The one-dimensional soft-Coulomb model of [He–H–H–He–H]³⁺

Four electrons on a continuous line repel by w(r) = 1/√(r² + 1), in atomic units. Fixed nuclei of charges 2, 1, 1, 2 and 1 at x = −4.25, −2.75, 1.25, 2.75 and 4.25 attract each with v(x) = −2/√((x + 4.25)² + 1) − 1/√((x + 2.75)² + 1) − 1/√((x − 1.25)² + 1) − 2/√((x − 2.75)² + 1) − 1/√((x − 4.25)² + 1). E is the lowest singlet. Nuclear repulsion is not included.

Bounds, including those on v, orbital energies and Onsager's cost, are rounded outwards (lower ones down, upper ones up). Gaps and the percentage recovered come from the printed numbers.

Cutting the line at ±10 with Neumann conditions can only lower E, and v ≥ −0.795 outside. With one, two, three or four electrons out there, their repulsion dropped and the rest bounded as below, the energy is at least −7.989 − 0.795 = −8.784, −5.730 − 2 × 0.795 = −7.320, −3.139 − 3 × 0.795 = −5.524 or −4 × 0.795 = −3.180. So a lower bound for |x| < 10 holds on the whole line, up to −8.784.

At the nuclei, v(−4.25) = −2 − 1/√3.25 − 1/√31.25 − 2/√50 − 1/√73.25 = −3.133, v(−2.75) = −2/√3.25 − 1 − 1/√17 − 2/√31.25 − 1/√50 = −2.851, v(1.25) = −2/√31.25 − 1/√17 − 1 − 2/√3.25 − 1/√10 = −3.026, v(2.75) = −2/√50 − 1/√31.25 − 1/√3.25 − 2 − 1/√3.25 = −3.571 and v(4.25) = −2/√73.25 − 1/√50 − 1/√10 − 2/√3.25 − 1 = −2.801. Inside the cuts, orbitals 1 to 6 have energies of at least −3.139, −2.755, −2.474, −2.144, −1.918, −1.591. Dropping w gives E ≥ −2 × 3.139 − 2 × 2.755 = −11.788.

Onsager: w is positive definite, so the four electrons with countercharges 1, 0.7, 0.6, 1.1 and 0.5 at −4.25, −2.75, 1.25, 2.75 and 4.25 have energy ≥ 0, self-terms included. In place of their repulsion, v becomes −1/√((x + 4.25)² + 1) − 0.3/√((x + 2.75)² + 1) − 0.4/√((x − 1.25)² + 1) − 0.9/√((x − 2.75)² + 1) − 0.5/√((x − 4.25)² + 1), at a cost of ½(4 + 1² + 0.7² + 0.6² + 1.1² + 0.5²)w(0) + 1.91w(1.5) + 0.3w(3) + 0.42w(4) + 1.37w(5.5) + 1.45w(7) + 0.5w(8.5) ≤ 5.420. The new levels inside the cuts give E ≥ −2 × 1.325 − 2 × 1.138 − 5.420 = −10.346, recovering 69% of w's effect (about 2.09).

A preliminary trial state gives E ≤ −9.69. Bazley's inequality w ≥ P[P(w + c)⁻¹P]⁻¹P − c holds for any projection P and shift c > 0. If P keeps the orbital products with energy under the cutoff −9.69 + 6c, all others stay at or above −9.69, and a finite matrix gives the bound. Projected singly, the pairs in the orbitals (1,1,2,2), even or odd under exchange, would trade means for harmonic means:
pair | number | ⟨w⟩ | 1/⟨1/(w + 0.02)⟩ − 0.02
(1,1) even | 1 | 0.746 | 0.678
(1,2) odd | 3 | 0.167 − 0.0003 ≈ 0.167 | 0.160
(1,2) even | 1 | 0.167 + 0.0003 ≈ 0.167 | 0.160
(2,2) even | 1 | 0.739 | 0.665
First order is about −11.788 + 0.746 + 3 × 0.167 + 0.167 + 0.739 ≈ −9.635. The cutoff −9.57 keeps 59 singlets and gives −9.717. The best trial state's main configurations in the first eight orbitals have these uncertified weights.
orbitals | energy | in that matrix's lowest state | in the best trial state
(1,1,2,2) | −2 × 3.139 − 2 × 2.755 = −11.788 | 0.9537 | 0.9443
(1,2,2,5) | −3.139 − 2 × 2.755 − 1.918 = −10.567 | 0.0075 | 0.0089
(2,2,3,3) | −2 × 2.755 − 2 × 2.474 = −10.458 | 0.0062 | 0.0076
(1,1,2,6) | −2 × 3.139 − 2.755 − 1.591 = −10.624 | 0.0063 | 0.0075
(1,2,2,3) | −3.139 − 2 × 2.755 − 2.474 = −11.123 | 0.0066 | 0.0061
(1,1,4,4) | −2 × 3.139 − 2 × 2.144 = −10.566 | 0.0045 | 0.0054
(1,2,2,4) | −3.139 − 2 × 2.755 − 2.144 = −10.793 | 0.0029 | 0.0033
all others | – | 0.0123 | 0.0169

Rayleigh–Ritz with walls at ±10 gives upper bounds, and gaps are relative to w's effect, 2.09.
c | cutoff | Neumann states | lower | upper | gap | time
0.02 | −9.57 | 59 | −9.717 | −9.692 | 1.2% | 40 ms
0.15 | −8.79 | 150 | −9.7051 | −9.6956 | 0.45% | 70 ms
0.3 | −7.89 | 366 | −9.7010 | −9.6967 | 0.21% | 0.12 s
0.5 | −6.69 | 939 | −9.6989 | −9.6972 | 0.081% | 0.52 s
At the fixed cutoff −7.89, c = 0.015 gives −9.7036, c = 0.15 gives −9.7020, c = 0.3 gives −9.7010 and c = 0.33 gives only the omitted states' −7.89 − 6 × 0.33 = −9.87. Altogether −9.6989 ≤ E ≤ −9.6972.

Moving the five nuclei gives:
spacings | nuclear repulsion | that plus E
0.5, 3, 0.5, 0.5 | 9.1353 | [−2.7631, −2.7608]
1, 3.5, 1, 1 | 7.0308 | [−3.6805, −3.6785]
1.5, 4, 1.5, 1.5 | 5.543296 | [−4.1557, −4.1539]
2, 4.5, 2, 2 | 4.5248 | [−4.3373, −4.3337]
3, 5.5, 3, 3 | 3.2788 | [−4.3653, −4.3594]
The total falls at each step outwards.